Ising model on the honeycomb lattice, with J₁, J₂, J₄ and J₆

The infinite honeycomb lattice consists of the integer points (x, y) with x − y not divisible by 3, with metric R² = x² + xy + y². Each site has a spin σ = ±1, and H = Σ J σᵢσⱼ, counting each pair once, with couplings labelled by symmetry class.

class | R² | example | pairs per site
1 | 1 | (1,0) to (0,1) | 3/2
2 | 3 | (2,0) to (0,1) | 3
4 | 7 | (−2,0) to (0,1) | 3
6 | 12 | (−2,0) to (0,2) | 3

Bound the ground-state energy per site, E₀, for (J₁, J₂, J₄, J₆) = (8, 1, −1, 1), (5, −1, −1, 1), (−8, 1, 1, 1), (−3, 1, 1, 1), (−3, 1, −1, 1), (−4, 2, 1, −1), (−6, 3, 6, 1) and (12, 5, −6, −2).

With spatial averages C = ⟨σᵢσⱼ⟩, the energy per site is E = (3/2)J₁C₁ + 3J₂C₂ + 3J₄C₄ + 3J₆C₆. An inequality that holds in every state of a small cluster can be averaged over all the cluster's symmetry images. That makes it a linear constraint on these moments in any configuration, periodic or not. Below, a, b, c, … are the values on a cluster's sites, in order, and brackets give the classes of their pairs. Each step adds a constraint that the last optimum violates, and minimizes E again. The steps were picked from a wider search, with the final certificate known.

For (8, 1, −1, 1), E = 12C₁ + 3C₂ − 3C₄ + 3C₆. Term by term, E ≥ −21 at the moments (C₁, C₂, C₄, C₆) = (−1, −1, 1, −1).
On the triangle a (1,0), b (2,0), c (0,1) [ab, ac in class 1; bc in 2], ⟨(a+b+c)²⟩ = 3 + 4C₁ + 2C₂ ≥ 1, as the sum is odd, so L₁ = 1 + 2C₁ + C₂ ≥ 0. It was −2 at the last optimum; now linear programming gives E ≥ −15 at (−1, 1, 1, −1).
On the triangle a (0,−1), b (1,0), c (2,0) [bc in 1; ab in 2; ac in 4], (b+c−a)² ≥ 1 gives L₂ = 1 + C₁ − C₂ − C₄ ≥ 0. It was −2; now E ≥ −11 at (−1/3, −1/3, 1, −1).
On (2,−2), (−2,0), (0,2) [all pairs in class 6], (a+b+c)² ≥ 1 gives L₃ = 1 + 3C₆ ≥ 0. It was −2; now E ≥ −9 at (−1/3, −1/3, 1, −1/3).
On (1,−1), (−2,0), (0,2) [ab, ac in 4; bc in 6], (b+c−a)² ≥ 1 gives L₄ = 1 − 2C₄ + C₆ ≥ 0. It was −4/3; now E ≥ −25/3 at (−5/9, 1/9, 1/3, −1/3).
The certificate is E + 25/3 = 5L₁ + 2L₂ + (5/6)L₃ + (1/2)L₄, in which no term is negative. From above, a search of periodic cells suggests σ = −1 only at (0,−1), (2,0), (−1,1), (0,1), (1,2), (1,3), with periods (3,−3), (3,3) (12-site cell). Per cell 14 of 18, 16 of 36, 12 of 36 and 24 of 36 pairs are antiparallel, which matches the optimum, so E₀ = −25/3.
Relative to the ordering energy (a uniformly random configuration’s energy minus this one’s), 25/3, the gap went 152%, 80%, 32%, 8.0%, 0, and dropping one constraint reopens it to 104% (L₁), 32% (L₂), 20% (L₃) or 8.0% (L₄). For general couplings the multipliers are (J₁ + 2J₂)/2 on L₁, (J₁ − 4J₂)/2 on L₂, (J₁ − 4J₂ + 6J₄ + 12J₆)/12 on L₃ and (4J₂ − J₁ − 6J₄)/4 on L₄. Varying J₆ alone, the proof holds for J₆ ≥ 1/6.

For (5, −1, −1, 1), E = (15/2)C₁ − 3C₂ − 3C₄ + 3C₆. With L₁ to L₄, E ≥ −17/2 at (−1, 1, −1, −1/3).
On (0,−2), (1,0), (2,0) [bc in 1; ab in 4; ac in 6], (a+b+c)² ≥ 1 gives L₅ = 1 + C₁ + C₄ + C₆ ≥ 0. It was −4/3; now E ≥ −7 at (−2/3, 1/3, 0, −1/3).
The certificate is E + 7 = (9/8)L₁ + (33/8)L₂ + (5/8)L₃ + (9/8)L₅. Take σ = −1 only where x − y ≡ 1, 4, 8, 11 mod 12 (8-site cell). Per cell 10 of 12, 8 of 24, 12 of 24 and 16 of 24 pairs are antiparallel, which matches the optimum, so E₀ = −7.
Relative to the ordering energy, 7, the gap went 21%, 0, and dropping one constraint reopens it to 21% (L₁), 79% (L₂), 7.1% (L₃) or 21% (L₅). For general couplings the multipliers are (3J₁ + 12J₂ − 6J₄)/8 on L₁, (3J₁ − 12J₂ − 6J₄)/8 on L₂, (4J₂ + 8J₆ − J₁ − 6J₄)/8 on L₃ and (3J₁ − 12J₂ + 18J₄)/8 on L₅. Varying J₄ alone, the proof holds for −3/2 ≤ J₄ ≤ −1/6. Below −3/2 the structure is beaten by σ = −1 only at (0,−1), (2,0), (−1,1), (0,1), (1,2), (1,3), with periods (3,−3), (3,3) (12-site cell), with moments (−5/9, 1/9, 1/3, −1/3). Above −1/6 it is beaten by σ = −1 only where x − y ≡ 1 mod 3 (2-site cell), with moments (−1, 1, −1, 1).

For (−8, 1, 1, 1), E = −12C₁ + 3C₂ + 3C₄ + 3C₆. With L₁ to L₅, E ≥ −19 at (1, −1, −1, −1/3).
On the sites of L₁, (b+c−a)² ≥ 1 gives L₆ = 1 − 2C₁ + C₂ ≥ 0. It was −2; now E ≥ −13 at (1, 1, −1, −1/3).
On the sites of L₂, (a−b+c)² ≥ 1 gives L₇ = 1 − C₁ − C₂ + C₄ ≥ 0. It was −2; now E ≥ −9 at (1/3, −1/3, −1, −1/3).
On the sites of L₄, (a+b+c)² ≥ 1 gives L₈ = 1 + 2C₄ + C₆ ≥ 0. It was −4/3; now E ≥ −25/3 at (5/9, 1/9, −1/3, −1/3).
The certificate is E + 25/3 = (5/6)L₃ + 5L₆ + 2L₇ + (1/2)L₈. Take σ = −1 only where x + y ≡ 0, 1, 2 mod 6 (12-site cell). Per cell 4 of 18, 16 of 36, 24 of 36 and 24 of 36 pairs are antiparallel, which matches the optimum, so E₀ = −25/3.
Relative to the ordering energy, 25/3, the gap went 128%, 56%, 8.0%, 0, and dropping one constraint reopens it to 20% (L₃), 104% (L₆), 32% (L₇) or 8.0% (L₈). As C₁ = 5/9 − (1/18)L₃ − (1/3)L₆ − (1/3)L₇ + (1/6)L₈, any configuration within ε of E₀ has 5/9 − (1/6)ε ≤ C₁ ≤ 5/9 + (1/3)ε.

For (−3, 1, 1, 1), E = −(9/2)C₁ + 3C₂ + 3C₄ + 3C₆. With L₁ to L₈, E ≥ −5 at (0, −1, −1/3, −1/3).
On (1,0), (3,1), (0,2) [ac in 2; ab, bc in 4], (a+b+c)² ≥ 1 gives L₉ = 1 + C₂ + 2C₄ ≥ 0. It was −2/3; now E ≥ −9/2 at (1/3, −1/3, −1/3, −1/3).
The certificate is E + 9/2 = (3/4)L₃ + (9/4)L₆ + (3/4)L₈ + (3/4)L₉. Take σ = −1 only where y ≡ 0, 1 mod 4 (8-site cell). Per cell 4 of 12, 16 of 24, 16 of 24 and 16 of 24 pairs are antiparallel, which matches the optimum, so E₀ = −9/2.
Relative to the ordering energy, 9/2, the gap went 11%, 0, and dropping one constraint reopens it to 33% (L₃), 89% (L₆), 5.6% (L₈) or 11% (L₉). The simpler choice of σ = −1 only at (0,1), (2,1), (0,2), with periods (3,0), (0,3) (6-site √3×√3 cell) has moments (−1/9, −1/3, −1/9, −1/3), so the certificate's nonzero terms are L₆ = 8/9, L₈ = 4/9 and L₉ = 4/9, and it lies (9/4)·(8/9) + (3/4)·(4/9) + (3/4)·(4/9) = 8/3 above the lower bound.

For (−3, 1, −1, 1), E = −(9/2)C₁ + 3C₂ − 3C₄ + 3C₆. With L₁ to L₉, E ≥ −5 at (0, −1, 1/3, −1/3).
On the sites of L₉, (a−b+c)² ≥ 1 gives L₁₀ = 1 + C₂ − 2C₄ ≥ 0. It was −2/3; now E ≥ −9/2 at (1/3, −1/3, 1/3, −1/3).
On a (0,−1), b (1,−1), c (1,0), d (2,0), e (2,1) [ab, bc, cd, de in 1; ac, bd, ce in 2; ad, be in 4; ae in 6], ⟨(a−b+c−d+e)²⟩ = 5 − 8C₁ + 6C₂ − 4C₄ + 2C₆ ≥ 1, so L₁₁ = 2 − 4C₁ + 3C₂ − 2C₄ + C₆ ≥ 0. It was −4/3; now E ≥ −47/14 at (5/7, 13/21, 1/3, −1/3).
On a (2,−2), b (−2,0), c (−1,0), d (0,1), e (0,2) [bc, de in 1; cd in 2; ac, ad, bd, ce in 4; ab, ae, be in 6], ⟨(a+b−c−d+e)²⟩ = 5 − 4C₁ + 2C₂ − 8C₄ + 6C₆ ≥ 1, so L₁₂ = 2 − 2C₁ + C₂ − 4C₄ + 3C₆ ≥ 0. It was −8/7; now E ≥ −3 at (2/3, 1/3, 0, −1/3).
The certificate is E + 3 = (3/8)L₃ + (1/8)L₇ + (15/16)L₁₁ + (5/16)L₁₂. Take σ = −1 only where x − y ≡ 1, 2, 4, 5 mod 12 (8-site cell). Per cell 2 of 12, 8 of 24, 12 of 24 and 16 of 24 pairs are antiparallel, which matches the optimum, so E₀ = −3.
Relative to the ordering energy, 3, the gap went 67%, 50%, 12%, 0, and dropping one constraint reopens it to 10% (L₃), 33% (L₁₁) or 12% (L₁₂). Dropping just L₇ costs nothing. The simpler choice of σ = +1 everywhere has moments (1, 1, 1, 1), so the certificate's nonzero term is L₃ = 4, and it lies (3/8)·4 = 3/2 above the lower bound.

For (−4, 2, 1, −1), E = −6C₁ + 6C₂ + 3C₄ − 3C₆. With L₁ to L₁₂, E ≥ −9 at (0, −1, 0, 1).
On (2,0), (0,1), (1,2) [all pairs in class 2], (a+b+c)² ≥ 1 gives L₁₃ = 1 + 3C₂ ≥ 0. It was −2; now E ≥ −8 at (1/3, −1/3, −1/3, 1).
On the sites of L₅, (a+b−c)² ≥ 1 gives L₁₄ = 1 − C₁ + C₄ − C₆ ≥ 0. It was −2/3; now E ≥ −6 at (1/3, −1/3, −1/3, 1/3).
The certificate is E + 6 = (3/2)L₆ + (3/2)L₁₃ + 3L₁₄. Take σ = −1 only where x − y ≡ 1, 2 mod 6 (4-site cell). Per cell 2 of 6, 8 of 12, 4 of 12 and 0 of 12 pairs are antiparallel, and the moments are (1/3, −1/3, 1/3, 1), so E₀ = −6.
Relative to the ordering energy, 6, the gap went 50%, 33%, 0, and dropping one constraint reopens it to 6.7% (L₆), 50% (L₁₃) or 33% (L₁₄). The simpler choice of σ = +1 everywhere has moments (1, 1, 1, 1), so the certificate's nonzero term is L₁₃ = 4, and it lies (3/2)·4 = 6 above the lower bound.

For (−6, 3, 6, 1), E = −9C₁ + 9C₂ + 18C₄ + 3C₆. With L₁ to L₁₄, E ≥ −27/2 at (1/2, 0, −1/2, 0).
On a (0,−1), b (1,−1), c (−1,0), d (1,0), e (2,0), f (−1,1), g (0,1), k (0,2), add these lines, whose means follow the arrows:
  −2(bd + de + fg + gk) − 4(ab + ac + cf) → −20C₁
  5(af + bc) − (bg + df) − 2(dk + eg) → 4C₂
  4(ae + bk + ck + ef) → 16C₄
  4ek − (ag + cd) − 2bf → 0, in a further class 3, with R² = 4
Over 2⁸ states the least sum is −16, so L₁₅ = 4 − 5C₁ + C₂ + 4C₄ ≥ 0. It was −1/2; now E ≥ −93/7 at (3/7, −1/7, −3/7, −1/7).
The certificate is E + 93/7 = (24/7)L₆ + 3L₈ + (36/7)L₉ + (3/7)L₁₅. Take σ = +1 only where 4x − y ≡ 1, 2, 5, 7, 10, 11 mod 21 (14-site √7×√7 cell). Per cell 6 of 21, 24 of 42, 30 of 42 and 24 of 42 pairs are antiparallel, which matches the optimum, so E₀ = −93/7.
Relative to the ordering energy, 93/7, the gap went 1.6%, 0, and dropping one constraint reopens it to 3.6% (L₆), 4.3% (L₈), 16% (L₉) or 1.6% (L₁₅). As C₁ = 3/7 − (1/7)L₆ + (2/7)L₉ − (1/7)L₁₅, any configuration within ε of E₀ has 3/7 − (1/3)ε ≤ C₁ ≤ 3/7 + (1/18)ε.

For (12, 5, −6, −2), E = 18C₁ + 15C₂ − 18C₄ − 6C₆. With L₁ to L₁₅, E ≥ −24 at (−1/2, 0, 1/2, 1).
On the sites of L₅, (b+c−a)² ≥ 1 gives L₁₆ = 1 + C₁ − C₄ − C₆ ≥ 0. It was −1; now E ≥ −19 at (−1/3, −1/3, 1/3, 1/3).
On a (0,−1), b (−2,0), c (−1,0), d (1,0), e (−1,1), f (0,1), g (0,2), add:
  ac + bc + ce + df + ef + fg → 6C₁
  ab + ad + ae + de + dg → 5C₂
  −(bf + cg) → −2C₄
  −bg → −C₆
Over 2⁷ states the least sum is −4, so L₁₇ = 4 + 6C₁ + 5C₂ − 2C₄ − C₆ ≥ 0. It was −2/3; now E ≥ −18 at (−1/2, 0, 1/2, 0).
On a (2,−2), b (3,−2), c (0,−1), d (1,−1), e (3,−1), f (−1,0), g (2,0), k (−1,1), l (0,1), m (2,1), o (0,2), p (1,2), add:
  3(ab + be + cf + fk + mp + op) + 2(ad + cd + eg + gm + kl + lo) → 30C₁
  3(ae + ck + mo) + 2(bd + bg + df + fl + gp + lp) + ac + em + ko → 24C₂
  −3(af + al + bc + bm + cg + dm + do + el + ep + fo + gk + kp) → −36C₄
  −(ao + cm + ek) − 3(bf + bp + fp) → −12C₆
Over 2¹² states the least sum is −30, so L₁₈ = 5 + 5C₁ + 4C₂ − 6C₄ − 2C₆ ≥ 0. It was −1/2; now E ≥ −117/7 at (−3/7, −1/7, 3/7, −1/7).
The certificate is E + 117/7 = (3/7)L₁₀ + (6/7)L₁₇ + (18/7)L₁₈. Take σ = −1 only where 4x − y ≡ 1, 2, 8, 10, 13, 16, 20 mod 21 (14-site √7×√7 cell). Per cell 15 of 21, 24 of 42, 12 of 42 and 24 of 42 pairs are antiparallel, which matches the optimum, so E₀ = −117/7.
Relative to the ordering energy, 117/7, the gap went 44%, 14%, 7.7%, 0, and dropping one constraint reopens it to 0.51% (L₁₀), 1.7% (L₁₇) or 7.7% (L₁₈). For general couplings the multipliers are (J₁ − 2J₂ − J₄ + 4J₆)/2 on L₄, (40J₂ − 17J₁ − J₄ − 2J₆)/14 on L₁₀, (J₁ + 10J₂ + 5J₄ + 10J₆)/14 on L₁₇ and (3J₁ − 12J₂ − 6J₄ − 12J₆)/14 on L₁₈. Varying J₄ alone, the proof holds for −42/5 ≤ J₄ ≤ −6.

The searches whose results were kept took 0.6 s.